One electron on the bare nuclei of C₃H₇Cl (SMILES CC(C)Cl)

The 11 nuclei of C₃H₇Cl are fixed by this idealized Z-matrix, in bohr and degrees:
C1
C2 C1 2.88
C3 C2 2.88 C1 111.6
Cl4 C2 3.38 C1 109.5 C3 122
H5 C1 2.07 C2 111 C3 179
H6 C1 2.07 C2 111.6 C3 −60
H7 C1 2.07 C2 110.6 C3 60
H8 C2 2.07 C1 109.6 H5 58
H9 C3 2.07 C2 111 C1 −179
H10 C3 2.07 C2 110.6 C1 −60
H11 C3 2.07 C2 111.6 C1 60
One nonrelativistic electron in ℝ³ has H = −½Δ − Σ Zᵢ/rᵢ in atomic units. We enclose the deepest levels of this ion, C₃H₇Cl⁴¹⁺.

Bounds are rounded outwards (lower ones down, upper ones up). Percentages come from the printed numbers.

Near a nucleus Z, the other 10 attract by Φ + U₁ + U₂ + …, where the multipole Uₗ has the angular mean square (Mₗrˡ)²/(2l+1), so M₁ is the field. Its 1s level should be near e = −Z²/2 − Φ. Distances are shown rounded, but all sums use them unrounded.
Cl4: Φ = 6/5.12 + 6/3.38 + 6/5.14 + 1/5.49 + 1/5.55 + 1/6.98 + 1/4.45 + 1/5.51 + 1/6.99 + 1/5.57 ≈ 5.350, so e ≈ −149.850. The fields, 0.53 from C2, 0.23 from C1, 0.23 from C3, 0.051 from H8 and 6 more, combine to M₁ = 1.09; M₂ = 0.227 and M₃ = 0.052.

Cutting space into disjoint balls and their exterior, with Neumann conditions, lowers every level. For a nucleus alone in a ball of radius d, the slopes of hydrogen's regular s and p solutions at Zd give floors, in units of Z²: Cl (d = 0.9) has its first two levels above −0.501×289 and −0.126×289; C (d = 0.7) has no level under −0.522×36; H (d = 0.6) has no level under −2.557. In Cl4's ball the others attract by at most Σ Z/(distance − 0.9) ≈ 6/4.22 + 6/2.48 + 6/4.24 + 1/4.59 + 1/4.65 + 1/6.08 + 1/3.55 + 1/4.61 + 1/6.09 + 1/4.67, which rounds up to 6.8. The exterior's potential is harmonic, so it is lowest on some ball's surface. For each ball, here are that attraction, the floors under its first two levels, and the floor under the potential on its surface.
ball | others | first | second | surface
C1, C3 | 11.2 | −30.0 | – | −19.8
C2 | 14.4 | −33.2 | – | −23.0
Cl4 | 6.8 | −151.6 | −43.3 | −25.7
H8 (the worst H) | 13.4 | −16.0 | – | −15.1
So at most one level lies under ρ = −43.3, set by Cl4's second level, and the ground energy is at least −151.6, against −882 for the united atom. The balls tried give no ρ a full hartree above the 1s levels of C, so those aren't enclosed.

With that count, Temple's lower bound lies about σ²/(−43.3 − e) under the energy of a trial function with variance σ². A plain 1s has σ² ≈ M₁²/Z² + 9M₂²/2Z⁴ + 45M₃²/Z⁶. The factor 1 + Σ Uₗ(1/(lZ²) + r/((l+1)Z)), over l ≤ L, cancels those multipoles and gains about 9M₁²/4Z⁴ + 15M₂²/2Z⁶ + 525M₃²/8Z⁸.
Cl4: σ² ≈ 1.09²/289 + 0.227²/18560 + 0.052²/536390 ≈ 0.0041, and with every remainder bounded it is at most 0.0042, costing 0.0042/107 = 3.9×10⁻⁵. Polarizing gains 3.2×10⁻⁵ + 1.6×10⁻⁸ + 2.5×10⁻¹¹, and leaves σ² ≤ 3.0×10⁻⁶, 1.3×10⁻⁸, 7.5×10⁻⁹ for L = 1, 2, 3.

Temple's and Ritz's bounds take 90 ms of interval arithmetic. The table has the level's enclosure without polarization, its widths before rounding as L grows, and the best enclosure.
level | near | L=0 | widths at L=1, 2, 3 | best | width/Φ
1 | Cl4 | [−149.850009, −149.849969] | 3×10⁻⁸, 1×10⁻¹⁰, 7×10⁻¹¹ | [−149.850002030, −149.850002029] | 2×10⁻⁸%

To more digits Cl4's e is in [−149.8499699, −149.8499698], so level 1 lies between 3.21×10⁻⁵ and 3.23×10⁻⁵ below it. The balls' −151.6 was 1.2% too low.